Cutting a 16-site piece of the square lattice into fragments: lower bounds in the Hubbard model

The sites, with one orbital each, lie on a square grid:

 1   2
 3   4   5
     6   7   8   9  10
        11  12  13  14
            15  16

The 21 nearest-neighbour bonds are 1–2, 3–4–5, 6–7–8–9–10, 11–12–13–14, 15–16, 1–3, 2–4, 4–6, 5–7, 7–11, 8–12, 9–13, 10–14, 12–15 and 13–16. The Hamiltonian is H = −t Σ hᵢⱼ + U Σ nᵢ↑nᵢ↓, where hᵢⱼ = Σσ (c†ᵢσ cⱼσ + h.c.) hops along a bond. Here t = 1 and U = 2, so energies are in units of t.

We bound E₀, the lowest energy of this finite lattice model with 16 electrons, using interacting pieces of at most six sites.

Bounds are rounded outwards (lower ones down, upper ones up), unless marked “about”. Gaps and percentages come from the printed numbers.

From above, the best determinant found, with Sᶻ = 1, gives −13.285 and a matrix-product state of bond dimension 200 gives E₀ ≤ −13.950, with a hopping energy of −18.9. For a lower bound, put xᵢ = nᵢ − 1 and qᵢ = xᵢ²/2. Since Σxᵢ = 0, the on-site terms equal 2Σqᵢ. If H is cut into pieces, E₀ is at least the sum of their lowest eigenvalues, each taken over all electron numbers N and spins S (Anderson's bound).

Start with the bonds. Each term is shared equally among those of the 21 pieces that contain it. Like pieces share a row.

piece | how many | N, S | energy ≥
−h₁₂ + q₁ + q₂ | 4 | 2, 0 | −1.5616
−h₂₄ + q₂ + (1/2)q₄ | 11 | 2, 0 | −1.6599
−h₇₈ + (1/2)q₇ + (2/3)q₈ | 3 | 2, 0 | −1.7295
−h₈₉ + (2/3)(q₈ + q₉) | 1 | 2, 0 | −1.6943
−h₉,₁₀ + (2/3)q₉ + q₁₀ | 1 | 2, 0 | −1.6263
−h₁₂,₁₃ + (1/2)(q₁₂ + q₁₃) | 1 | 2, 0 | −1.7656

So E₀ ≥ −4×1.5616 − 11×1.6599 − 3×1.7295 − 1.6943 − 1.6263 − 1.7656 = −34.7800. The pieces' ground states disagree: ⟨q₁₂⟩ is 0.204 in {11, 12} but 0.219 in {12, 13} (the symmetry-averaged trial state has 0.181). Moving a little of a term to the piece where it contributes the higher energy raises the sum.

The next table tunes the shares, then adds a free-electron piece that spans the whole graph (its minimum is −Σ|one-electron levels|), and then lets overlapping pieces trade terms Sᵢ·Sⱼ, xᵢxⱼ and longer hops that cancel in the sum.

pieces | how many | sites in each | equal | tuned | free piece | trades | gap/hopping energy | seconds
bonds | 21 | 2 | −34.78 | −34.76 | −18.70 | −18.70 | 25% | 1.6
stars (a site and its neighbours) | 16 | 3–5 | −20.48 | −17.89 | −16.68 | −16.60 | 14% | 5.4
connected triples | 40 | 3 | −24.14 | −22.79 | −17.41 | −17.38 | 18% | 9.6
squares | 6 | 4 | −17.46 | −16.65 | −16.16 | −16.14 | 12% | 1.3
connected sets of four | 70 | 4 | −23.28 | −16.26 | −16.03 | −15.81 | 9.8% | 48
fused squares (joined in pairs where they share a bond) | 5 | 4–6 | −17.63 | −15.85 | −15.70 | −15.56 | 8.5% | 12

For the fused squares, the three steps remove 48%, 4% and 4% of the equal shares' gap. Without the free piece, the tuned bonds and connected triples do worse than simply dropping U, which gives about −20.02.

Here is a whole certificate on the fused squares, with the shares from the column “free piece” rounded. A piece's slack is its mean in the trial state less its bound.

piece | copies | N, S | energy ≥ | slack
−0.9(h₁₂ + h₁₃) − 0.8(h₂₄ + h₃₄) + 2(q₁ + q₂ + q₃) + 1.1q₄ | 1 | 4, 0 | −2.372 | 0.245
−0.6(h₄₅ + h₄₆ + h₅₇ + h₆₇) + 0.9q₄ + 2(q₅ + q₆) + 0.4q₇ | 1 | 4, 0 | −1.645 | 0.279
−0.6(h₇₈ + h₇,₁₁) − 0.3h₈₉ − 0.5h₈,₁₂ − 0.7h₁₁,₁₂ − 0.1h₁₂,₁₃ + 1.6q₇ + 1.9q₈ − 0.2q₉ + 2q₁₁ + 1.2q₁₂ | 1 | 6, 0 | −1.814 | 0.405
−0.5h₈₉ − 0.1h₈,₁₂ − 0.8(h₉,₁₀ + h₁₃,₁₄) − 0.7h₉,₁₃ − 0.9h₁₀,₁₄ + 0.1q₈ + 2.2q₉ + 2(q₁₀ + q₁₄) + q₁₃ | 1 | 6, 0 | −2.694 | 0.239
−0.1(h₈,₁₂ + h₉,₁₃) − 0.6h₁₂,₁₃ − 0.7h₁₂,₁₅ − 0.8(h₁₃,₁₆ + h₁₅,₁₆) + 0.8q₁₂ + q₁₃ + 2(q₁₅ + q₁₆) | 1 | 6, 0 | −2.131 | 0.308
−0.1(h₁₂ + h₁₃ + h₁₀,₁₄) − 0.2(h₂₄ + h₃₄ + h₈₉ + h₉,₁₀ + h₉,₁₃ + h₁₃,₁₄ + h₁₃,₁₆ + h₁₅,₁₆) − 0.4(h₄₅ + h₄₆ + h₅₇ + h₆₇ + h₇₈ + h₇,₁₁) − 0.3(h₈,₁₂ + h₁₁,₁₂ + h₁₂,₁₃ + h₁₂,₁₅) | 1 | free | −5.129 | 0.359

So E₀ ≥ −2.372 − 1.645 − 1.814 − 2.694 − 2.131 − 5.129 = −15.785. The slacks add up to 1.835, which is this certificate's gap, and 22% of that lies in the piece on {7, 8, 9, 11, 12, 13}. The best entry in the table of all the cuts gives −15.56 ≤ E₀ ≤ −13.950.